H₅⁴⁺ as an irregular planar cluster, lowest π state: a lower bound from the local energy of a combination of Slater functions

An electron moves around these fixed nuclei, with positions (x, y, z) in bohr:
  1: charge 1 at (−2, −0.2, 0)
  2: charge 1 at (−0.5, −1.8, 0)
  3: charge 1 at (1.9, −0.9, 0)
  4: charge 1 at (−0.6, 1.7, 0)
  5: charge 1 at (1.3, 1.2, 0)
E is the lowest level that is odd in z. In atomic units, without the constant repulsion between the nuclei, H = −∇²/2 + V, where V is the sum over the nuclei of −(charge)/(distance from the nucleus). The lowest such state is χ = z times a positive function, as it has no nodes beyond those that its symmetry forces. Since ∇²χ = 0, ∇²(χf) = χΔf, where Δf = ∇²f + 2∇χ·∇f/χ.
A variational calculation with many Gaussians gives E ≈ −1.3898 (computed). The task is to prove a lower bound without a basis set.

Terms that are alike share a coefficient, and are written as sums:
  Σ is over all the nuclei
  Σ_B is over nucleus 2
  Σ_C is over nucleus 3
  Σ_K is over the pair (4, 5), 2.0 apart
  Σ_L is over the pair (1, 2), 2.2 apart
  Σ_M is over the pair (3, 5), 2.2 apart
  Σ_N is over the pair (1, 4), 2.4 apart
  Σ_O is over the pair (2, 3), 2.6 apart
Inside a sum, a is the electron's distance from the first nucleus and b from the second. So |∇a| = 1 and Δa = 4/a, and c = ∇a·∇b is the cosine of the angle between the directions to the two nuclei. Also r² = x² + y² + z².

For a positive function P, which may have cusps but no kink across a surface, the local energy of φ = χP is
  W = Hφ/φ = V − ΔP/(2P).
For any state ψ of this symmetry, integration by parts gives ⟨ψ|H − W|ψ⟩ = ∫|∇ψ − ψ∇φ/φ|²/2 ≥ 0, so E ≥ inf W (Barta's inequality). If P is a linear combination of fixed functions, W ≥ a given bound is one linear constraint on the coefficients for each point, so the best bound comes from linear programs, and needs no integrals. Only a few constraints are active. Adding a multiple of f to P changes W at the rate ((V − W)f − Δf/2)/P. The sum of these rates, weighted by the active constraints' Lagrange multipliers, is the rate at which the best bound starts to change, so it gives the coefficient's sign. The exception is an f that outgrows P far away, as a negative coefficient would then make P negative. Limits are for ε → 0⁺. Where W diverges, the constraint is that its leading coefficient is not negative, and the rates are those of that coefficient. The rates use the printed coefficients. Multipliers and optimized values are only computed. The multipliers add up to 1, apart from those where W diverges, and negligible ones are left out. “Proved” means that P > 0 and W ≥ the bound were verified for all configurations by interval arithmetic on boxes, with 1/r as a coordinate far away, and with each pole bounded through its coefficient. Proved bounds are rounded down, and the gaps and their percentages come from the bounds and E as printed.

Far away, W tends to −k²/2 if P falls off as exp(−kr), so the bound can only approach E if k ≤ √(−2E) ≈ 1.67. Start with equal orbitals on all the nuclei, P = Σ(exp(−1.4a)). At a nucleus, W has a pole with coefficient 2.8/P minus the charge. For one nucleus of each kind:
  nucleus 1: P ≈ 1.094, coefficient 1.559
  nucleus 2: P ≈ 1.089, coefficient 1.571
  nucleus 3: P ≈ 1.085, coefficient 1.581
  nucleus 4: P ≈ 1.114, coefficient 1.513
  nucleus 5: P ≈ 1.125, coefficient 1.489
No pole is negative, and E ≥ −2.13 is proved, which leaves a gap of 0.74 to the computed E. W is lowest at (0, −0.1, 0), 1.8 from nuclei 2 and 5, which is constraint (1).

Each new term comes from a scan of simple ones, with exponents and constants sized from the variational calculation. Every candidate in turn is added, with all the coefficients roughly optimized, and is set aside if that fails or makes them very large. One of the rest is picked by how close its bound comes to the computed E, with a penalty for a long formula. The other candidates shown are sampled afterwards, favouring those that gain, but leaving out any that beat it or nearly tie. Pairs of the candidates shown are tried too, though some may be skipped. A pair is kept only if it looks clearly better than those tried that include the term picked and have no tiny coefficient. These tries are reported only when they are adopted.

Round 1. About 190 candidates are tried for a term βf, including these:
  f = Σ_C(exp(−1.4a)/(5 + a)), Δf = Σ_C((−5.6/(a(5 + a)) + 1.96/(5 + a) − 4/(a(5 + a)²) + 2.8/(5 + a)² + 2/(5 + a)³) exp(−1.4a)).
  f = Σ_L((a + b) exp(−0.7a − 0.7b)), Δf = Σ_L((4/a − 2.8(a + b)/a + 4/b − 2.8(a + b)/b − 2.8(1 + c) + 0.98(1 + c)(a + b)) exp(−0.7a − 0.7b)). It outgrows P far away, so β ≥ 0.
  f = Σ_O(exp(−1.12a − 0.28b)), Δf = Σ_O((−4.48/a − 1.12/b + 0.0784(17 + 8c)) exp(−1.12a − 0.28b)).
  f = Σ_B(a² exp(−2a)), Δf = Σ_B((10 − 16a + 4a²) exp(−2a)).
  f = Σ_M((b − a) exp(−1.4b)), Δf = Σ_M((−4/a + 4/b − 8.4 + 5.6a/b − 1.96a + 1.96b + 2.8c) exp(−1.4b)).
  f = exp(−2√(5 + r²)), Δf = (4r²/(5 + r²) + 2r²/((5 + r²)√(5 + r²)) − 10/√(5 + r²)) exp(−2√(5 + r²)).
With all the coefficients optimized again:
  f | rate at (1) | best β | bound
  Σ_C(exp(−1.4a)/(5 + a)) | −0.0046 | −3.9 | −2.10
  Σ_L((a + b) exp(−0.7a − 0.7b)) | 0.21 | 0.92 | −2.06
  Σ_O(exp(−1.12a − 0.28b)) | 0.075 | 2.1 | −2.08
  Σ_B(a² exp(−2a)) | 0.11 | 1.9 | −2.05
  Σ_M((b − a) exp(−1.4b)) | 0.16 | 0.28 | −2.08
  exp(−2√(5 + r²)) | 0.057 | 37 | −1.57
Keep exp(−2√(5 + r²)), so that P = Σ(exp(−1.4a)) + β exp(−2√(5 + r²)).
With β = 40, E ≥ −1.573 is proved, which leaves a gap of 0.18.
At the optimum, the active constraint is:
  (1) (0.1, −0.1, 3.2), 3.7 from nuclei 2, 4 and 5: multiplier 1

Round 2. About 190 candidates are tried for a term γf, including these:
  f = Σ_M(exp(−1.12a − 0.28b)), Δf = Σ_M((−4.48/a − 1.12/b + 0.0784(17 + 8c)) exp(−1.12a − 0.28b)).
  f = Σ_K((a² − b²) exp(−2a)), Δf = Σ_K((−16a + 8b²/a + 4a² − 4b² + 8bc) exp(−2a)).
  f = Σ_N(ab exp(−a − b)), Δf = Σ_N((4a/b + 4b/a − 6a − 6b + 2c + 2ab − 2ac − 2bc + 2abc) exp(−a − b)).
  f = Σ_C(exp(−2a)), Δf = Σ_C((4 − 8/a) exp(−2a)).
  f = Σ_L(ab exp(−0.7a − 0.7b)), Δf = Σ_L((4a/b + 4b/a − 1.4a(3 + c) − 1.4b(3 + c) + 2c + 0.98ab(1 + c)) exp(−0.7a − 0.7b)). It outgrows P far away, so γ ≥ 0.
  f = Σ_C(a exp(−2a)), Δf = Σ_C((4/a − 12 + 4a) exp(−2a)).
With all the coefficients optimized again:
  f | rate at (1) | best γ | bound
  Σ_M(exp(−1.12a − 0.28b)) | 0.0068 | no gain (meaning under about 1% of what is left to gain)
  Σ_K((a² − b²) exp(−2a)) | 0.026 | no gain
  Σ_N(ab exp(−a − b)) | 0.017 | 0.57 | −1.568
  Σ_C(exp(−2a)) | −0.0089 | −0.38 | −1.569
  Σ_L(ab exp(−0.7a − 0.7b)) | 0.72 | 0.041 | −1.552
  Σ_C(a exp(−2a)) | −0.015 | −0.26 | −1.568
Keep Σ_L(ab exp(−0.7a − 0.7b)), so that P = Σ(exp(−1.4a)) + β exp(−2√(5 + r²)) + γ Σ_L(ab exp(−0.7a − 0.7b)).
With γ = 0.04 and β = 40, E ≥ −1.554 is proved, which leaves a gap of 0.16.
At the optimum, the active constraints are:
  (1) (1.3, 0.1, 0), 1.1 from nucleus 5: multiplier 0.66
  (2) (0.7, 0.2, 3), 3.2 from nucleus 5: multiplier 0.34
One more step was tried here, but is left out, as it gained little or was not proved.

Round 3. So far k = 1.4. Try other values in P = Σ(exp(−ka)) + β exp(−2√(5 + r²)) + γ Σ_L(ab exp(−0.5ka − 0.5kb)), optimizing the coefficients for each:
  k = 1.2: −1.630
  k = 1.3: −1.582
  k = 1.4: −1.552
  k = 1.5: −1.573
  k = 1.6: −1.613
So k stays at 1.4.
The search went further, but those steps are left out, as each gained little or was not proved.

In all, P = Σ(exp(−1.4a)) + 40 exp(−2√(5 + r²)) + 0.04 Σ_L(ab exp(−0.7a − 0.7b))
gives E ≥ −1.554. The gap is 12% of the binding energy, −E.